LiH₆⁸⁺ as a centred octahedron: a lower bound from the local energy of a combination of Slater functions

An electron moves around these fixed nuclei, with positions (x, y, z) in bohr:
  1: charge 3 at (0, 0, 0)
  2: charge 1 at (0.4, 0, 0)
  3: charge 1 at (0, 0.4, 0)
  4: charge 1 at (−0.4, 0, 0)
  5: charge 1 at (0, −0.4, 0)
  6: charge 1 at (0, 0, 0.4)
  7: charge 1 at (0, 0, −0.4)
E is the ground-state energy. In atomic units, without the constant repulsion between the nuclei, H = −∇²/2 + V, where V is the sum over the nuclei of −(charge)/(distance from the nucleus). Write Δ for ∇².
A variational calculation with many Gaussians gives E ≈ −17.670 (computed). The task is to prove a lower bound without a basis set.

Terms that are alike share a coefficient, and are written as sums:
  Σ is over all the nuclei
  Σ_A is over nucleus 1
  Σ_B is over nuclei 2, 3, 4, 5, 6 and 7
  Σ_K is over the pairs (1, 2), (1, 3), (1, 4), (1, 5), (1, 6) and (1, 7), 0.40 apart
  Σ_L is over the pairs (2, 3), (2, 5), (2, 6), (2, 7), (3, 4), (3, 6), (3, 7), (4, 5), (4, 6), (4, 7), (5, 6) and (5, 7), 0.57 apart
  Σ_T is over the triples (1, 2, 3), (1, 2, 5), (1, 2, 6), (1, 2, 7), (1, 3, 4), (1, 3, 6), (1, 3, 7), (1, 4, 5), (1, 4, 6), (1, 4, 7), (1, 5, 6) and (1, 5, 7)
  Σ_U is over the triples (2, 3, 6), (2, 3, 7), (2, 5, 6), (2, 5, 7), (3, 4, 6), (3, 4, 7), (4, 5, 6) and (4, 5, 7)
Inside a sum, a, b and d are the electron's distances from the first, second and third nucleus. So |∇a| = 1 and Δa = 2/a, and c = ∇a·∇b is the cosine of the angle between the directions to the two nuclei. Also r² = x² + y² + z².

For a positive function P, which may have cusps but no kink across a surface, the local energy of φ = P is
  W = Hφ/φ = V − ΔP/(2P).
For any state ψ, integration by parts gives ⟨ψ|H − W|ψ⟩ = ∫|∇ψ − ψ∇φ/φ|²/2 ≥ 0, so E ≥ inf W (Barta's inequality). If P is a linear combination of fixed functions, W ≥ a given bound is one linear constraint on the coefficients for each point, so the best bound comes from linear programs, and needs no integrals. Only a few constraints are active. Adding a multiple of f to P changes W at the rate ((V − W)f − Δf/2)/P. The sum of these rates, weighted by the active constraints' Lagrange multipliers, is the rate at which the best bound starts to change, so it gives the coefficient's sign. The exception is an f that outgrows P far away, as a negative coefficient would then make P negative. Limits are for ε → 0⁺. Where W diverges, the constraint is that its leading coefficient is not negative, and the rates are those of that coefficient. The rates use the printed coefficients. Multipliers and optimized values are only computed. The multipliers add up to 1, apart from those where W diverges, and negligible ones are left out. “Proved” means that P > 0 and W ≥ the bound were verified for all configurations by interval arithmetic on boxes, with 1/r as a coordinate far away, and with each pole bounded through its coefficient. Proved bounds are rounded down, and the gaps and their percentages come from the bounds and E as printed.

Far away, W tends to −k²/2 if P falls off as exp(−kr), so the bound can only approach E if k ≤ √(−2E) ≈ 5.94. Start with equal orbitals on all the nuclei, P = Σ(exp(−5.5a)). At a nucleus, W has a pole with coefficient 5.5/P minus the charge. For one nucleus of each kind:
  nucleus 1: P ≈ 1.665, coefficient 0.303
  nucleus 2: P ≈ 1.301, coefficient 3.228
No pole is negative, and E ≥ −27 is proved, which leaves a gap of 9.3 to the computed E. W is lowest at (0.06, 0.06, 0.06), 0.10 from nucleus 1, which is constraint (1).

Each new term comes from a scan of simple ones, with exponents and constants sized from the variational calculation. Every candidate in turn is added, with all the coefficients roughly optimized, and is set aside if that fails or makes them very large. One of the rest is picked by how close its bound comes to the computed E, with a penalty for a long formula. The other candidates shown are sampled afterwards, favouring those that gain, but leaving out any that beat it or nearly tie. Pairs of the candidates shown are tried too, though some may be skipped. A pair is kept only if it looks clearly better than those tried that include the term picked and have no tiny coefficient. The search also tries dropping a term that it added earlier. These tries are reported only when they are adopted.

Round 1. About 70 candidates are tried for a term βf, including these:
  f = Σ_L((a − b)² exp(−2.75a − 2.75b)), Δf = Σ_L((4(a − b)/a − 5.5(a − b)²/a − 4(a − b)/b − 5.5(a − b)²/b + 4(1 − c) + 15.125(1 + c)(a − b)²) exp(−2.75a − 2.75b)).
  f = Σ_K(a² exp(−5.5b)), Δf = Σ_K((6 − 11a²/b + 30.25a² − 22ac) exp(−5.5b)). It outgrows P far away, so β ≥ 0.
  f = Σ_K(exp(−1.1a − 4.4b)), Δf = Σ_K((−2.2/a − 8.8/b + 1.21(17 + 8c)) exp(−1.1a − 4.4b)).
  f = Σ_L((a² − b²) exp(−10a) + (b² − a²) exp(−10b)), Δf = Σ_L((−60a + 20b²/a + 100a² − 100b² + 40bc) exp(−10a) + (20a²/b − 60b − 100a² + 40ac + 100b²) exp(−10b)).
With all the coefficients optimized again:
  f | rate at (1) | best β | bound
  Σ_L((a − b)² exp(−2.75a − 2.75b)) | −2.2 | −2.8 | −20.9
  Σ_K(a² exp(−5.5b)) | −1.7 | no gain (meaning under about 1% of what is left to gain)
  Σ_K(exp(−1.1a − 4.4b)) | −4.0 | −0.28 | −26.5
  Σ_L((a² − b²) exp(−10a) + (b² − a²) exp(−10b)) | 3.3 | 0.36 | −25.7
Keep Σ_L((a − b)² exp(−2.75a − 2.75b)), so that P = Σ(exp(−5.5a)) + β Σ_L((a − b)² exp(−2.75a − 2.75b)).
With β = −2.78, E ≥ −21 is proved, which leaves a gap of 3.3.

Round 2. About 70 candidates are tried for a term γf, including these:
  f = Σ_K(exp(−2.75a − 5.5b)), Δf = Σ_K((−5.5/a − 11/b + 7.5625(5 + 4c)) exp(−2.75a − 5.5b)).
  f = Σ_K(exp(−5.5a − 2.75b)), Δf = Σ_K((−11/a − 5.5/b + 7.5625(5 + 4c)) exp(−5.5a − 2.75b)).
  f = Σ_K(exp(−5a − 5b)), Δf = Σ_K((−10/a − 10/b + 50 + 50c) exp(−5a − 5b)).
  f = Σ_A(exp(−5.5a)), Δf = Σ_A((30.25 − 11/a) exp(−5.5a)).
With all the coefficients optimized again:
  f | best γ | bound
  Σ_K(exp(−2.75a − 5.5b)) | 0.14 | −20.6
  Σ_K(exp(−5.5a − 2.75b)) | 0.40 | −18.8
  Σ_K(exp(−5a − 5b)) | 0.75 | −19.2
  Σ_A(exp(−5.5a)) | 0.55 | −19.6
Keep Σ_K(exp(−5.5a − 2.75b)), so that P = Σ(exp(−5.5a)) + β Σ_L((a − b)² exp(−2.75a − 2.75b)) + γ Σ_K(exp(−5.5a − 2.75b)).
With γ = 0.4 and β = −2.6, E ≥ −18.77 is proved, which leaves a gap of 1.1.
At the optimum, the active constraints are:
  (1) (0.11, 0.11, 0.11), 0.19 from nucleus 1: multiplier 0.66
  (2) (0.08, 0.08, 0.63), 0.26 from nucleus 6: multiplier 0.34

Round 3. About 60 candidates are tried for a term δf, including these:
  f = Σ_U(exp(−1.9a − 1.9b − 1.9d)).
  f = Σ_K(b exp(−5.5a)), Δf = Σ_K((2/b − 11b/a + 30.25b − 11c) exp(−5.5a)). It outgrows P far away, so δ ≥ 0.
  f = Σ_A(a exp(−5.5a)), Δf = Σ_A((2/a − 22 + 30.25a) exp(−5.5a)). It outgrows P far away, so δ ≥ 0.
  f = Σ_L((a − b) exp(−5.5a) + (b − a) exp(−5.5b)), Δf = Σ_L((2/a − 2/b − 22 + 11b/a + 30.25a − 30.25b + 11c) exp(−5.5a) + (−2/a + 2/b − 22 + 11a/b − 30.25a + 30.25b + 11c) exp(−5.5b)).
  f = Σ_K(exp(−1.1a − 4.4b)).
  f = Σ_K(exp(−2.75a − 2.75b)/(a + b)), Δf = Σ_K((−5.5/(a(a + b)) − 5.5/(b(a + b)) + 15.125(1 + c)/(a + b) − 2/(a(a + b)²) − 2/(b(a + b)²) + 11(1 + c)/(a + b)² + 4(1 + c)/(a + b)³) exp(−2.75a − 2.75b)).
  f = Σ_A(exp(−5.5a)/(0.3 + a)), Δf = Σ_A((−11/(a(0.3 + a)) + 30.25/(0.3 + a) − 2/(a(0.3 + a)²) + 11/(0.3 + a)² + 2/(0.3 + a)³) exp(−5.5a)).
With all the coefficients optimized again:
  f | rates at (1), (2) | weighted sum | best δ | bound
  Σ_U(exp(−1.9a − 1.9b − 1.9d)) | −1.5, 1.4 | −0.51 | −0.046 | −18.74
  Σ_K(b exp(−5.5a)) | 0.43, 1.2 | 0.69 | 0.036 | −18.74
  Σ_A(a exp(−5.5a)) | 0.18, 0.35 | 0.24 | 4.6 | −18.12
  Σ_L((a − b) exp(−5.5a) + (b − a) exp(−5.5b)) | 12, −32 | −3.0 | −0.022 | −18.72
  Σ_K(exp(−1.1a − 4.4b)) | −3.4, 5.4 | −0.41 | −0.039 | −18.74
  Σ_K(exp(−2.75a − 2.75b)/(a + b)) | −2.4, −6.8 | −3.9 | −0.0067 | −18.74
  Σ_A(exp(−5.5a)/(0.3 + a)) | −1.6, −1.3 | −1.5 | −0.18 | −18.51
Keep Σ_A(a exp(−5.5a)), so that P = Σ(exp(−5.5a)) + β Σ_L((a − b)² exp(−2.75a − 2.75b)) + γ Σ_K(exp(−5.5a − 2.75b)) + δ Σ_A(a exp(−5.5a)).
With δ = 4.6, γ = 0.83 and β = −2.39, E ≥ −18.14 is proved, which leaves a gap of 0.47.
At the optimum, the active constraints are:
  (1) (0.12, 0.12, 0.12), 0.21 from nucleus 1: multiplier 0.6
  (2) (0.12, 0.12, 0.42), 0.17 from nucleus 6: multiplier 0.4
  (3) (ε, 0, 0), on nucleus 1: the coefficient of 1/ε in W, multiplier 0.42

Round 4. So far k = 5.5. Try other values in P = Σ(exp(−ka)) + β Σ_L((a − b)² exp(−0.5ka − 0.5kb)) + γ Σ_K(exp(−ka − 0.5kb)) + δ Σ_A(a exp(−ka)), optimizing the coefficients for each:
  k = 4.2: −18.60
  k = 4.7: −18.39
  k = 5.1: −18.23
  k = 5.5: −18.12
  k = 5.9: −18.33
So k stays at 5.5.

Round 5. About 60 candidates are tried for a term ηf, including these:
  f = Σ_L(exp(−5.5a − 2.75b) + exp(−2.75a − 5.5b)), Δf = Σ_L((−11/a − 5.5/b + 7.5625(5 + 4c)) exp(−5.5a − 2.75b) + (−5.5/a − 11/b + 7.5625(5 + 4c)) exp(−2.75a − 5.5b)).
  f = Σ_K(ab exp(−5a − 5b)), Δf = Σ_K((2a/b + 2b/a − 10a(2 + c) − 10b(2 + c) + 2c + 50ab(1 + c)) exp(−5a − 5b)).
  f = Σ_L(exp(−7.5a − 7.5b)), Δf = Σ_L((−15/a − 15/b + 112.5(1 + c)) exp(−7.5a − 7.5b)).
With all the coefficients optimized again:
  f | rates at (1), (2), (3) | weighted sum | best η | bound
  Σ_L(exp(−5.5a − 2.75b) + exp(−2.75a − 5.5b)) | −2.8, 3.9, −0.80 | −0.46 | no gain
  Σ_K(ab exp(−5a − 5b)) | 0.10, 0.047, −0.098 | 0.038 | 4.9 | −17.97
  Σ_L(exp(−7.5a − 7.5b)) | −0.17, −0.18, −0.027 | −0.19 | −0.11 | −18.11
Keep Σ_K(ab exp(−5a − 5b)), so that P = Σ(exp(−5.5a)) + β Σ_L((a − b)² exp(−2.75a − 2.75b)) + γ Σ_K(exp(−5.5a − 2.75b)) + δ Σ_A(a exp(−5.5a)) + η Σ_K(ab exp(−5a − 5b)).
With η = 5, δ = 3, γ = 0.83 and β = −2.305, E ≥ −17.98 is proved, which leaves a gap of 0.31.
At the optimum, the active constraints are:
  (1) (0.54, 0.16, 0.16), 0.27 from nucleus 2: multiplier 0.56
  (2) (0.12, 0.12, 0.12), 0.21 from nucleus 1: multiplier 0.44
  (3) (ε, 0, 0), on nucleus 1: the coefficient of 1/ε in W, multiplier 0.53

Round 6. About 55 candidates are tried for a term ζf, including these:
  f = Σ_L((a + b)² exp(−2.75a − 2.75b)), Δf = Σ_L((4(a + b)/a − 5.5(a + b)²/a + 4(a + b)/b − 5.5(a + b)²/b + 4(1 + c) − 22(1 + c)(a + b) + 15.125(1 + c)(a + b)²) exp(−2.75a − 2.75b)). It outgrows P far away, so ζ ≥ 0.
  f = Σ_K(exp(−2.75a − 5.5b)).
  f = Σ_U(exp(−1.9a − 1.9b − 1.9d)).
  f = Σ_A(exp(−10a)), Δf = Σ_A((100 − 20/a) exp(−10a)).
  f = Σ_T((a + b + d) exp(−1.9a − 1.9b − 1.9d)).
  f = Σ_B(a exp(−5.5a)), Δf = Σ_B((2/a − 22 + 30.25a) exp(−5.5a)).
With all the coefficients optimized again:
  f | rates at (1), (2), (3) | weighted sum | best ζ | bound
  Σ_L((a + b)² exp(−2.75a − 2.75b)) | 8.9, −3.4, −0.77 | 3.1 | 0.039 | −17.91
  Σ_K(exp(−2.75a − 5.5b)) | −1.3, −0.75, −0.052 | −1.1 | −0.056 | −17.93
  Σ_U(exp(−1.9a − 1.9b − 1.9d)) | 0.85, −0.82, −0.74 | −0.28 | −0.074 | −17.95
  Σ_A(exp(−10a)) | −0.23, −0.95, 2.1 | 0.57 | 0.44 | −17.86
  Σ_T((a + b + d) exp(−1.9a − 1.9b − 1.9d)) | 7.1, −2.4, −1.5 | 2.1 | 0.083 | −17.89
  Σ_B(a exp(−5.5a)) | 2.6, −0.63, −0.24 | 1.1 | 0.14 | −17.90
Keep Σ_A(exp(−10a)), so that P = Σ(exp(−5.5a)) + β Σ_L((a − b)² exp(−2.75a − 2.75b)) + γ Σ_K(exp(−5.5a − 2.75b)) + δ Σ_A(a exp(−5.5a)) + η Σ_K(ab exp(−5a − 5b)) + ζ Σ_A(exp(−10a)).
With ζ = 0.4, η = 10.5, δ = 5.3, γ = 1.102 and β = −2.07, E ≥ −17.865 is proved, which leaves a gap of 0.20.

In all, P = Σ(exp(−5.5a)) − 2.07 Σ_L((a − b)² exp(−2.75a − 2.75b)) + 1.102 Σ_K(exp(−5.5a − 2.75b)) + 5.3 Σ_A(a exp(−5.5a)) + 10.5 Σ_K(ab exp(−5a − 5b)) + 0.4 Σ_A(exp(−10a))
gives E ≥ −17.865. The gap is 1.1% of the binding energy, −E.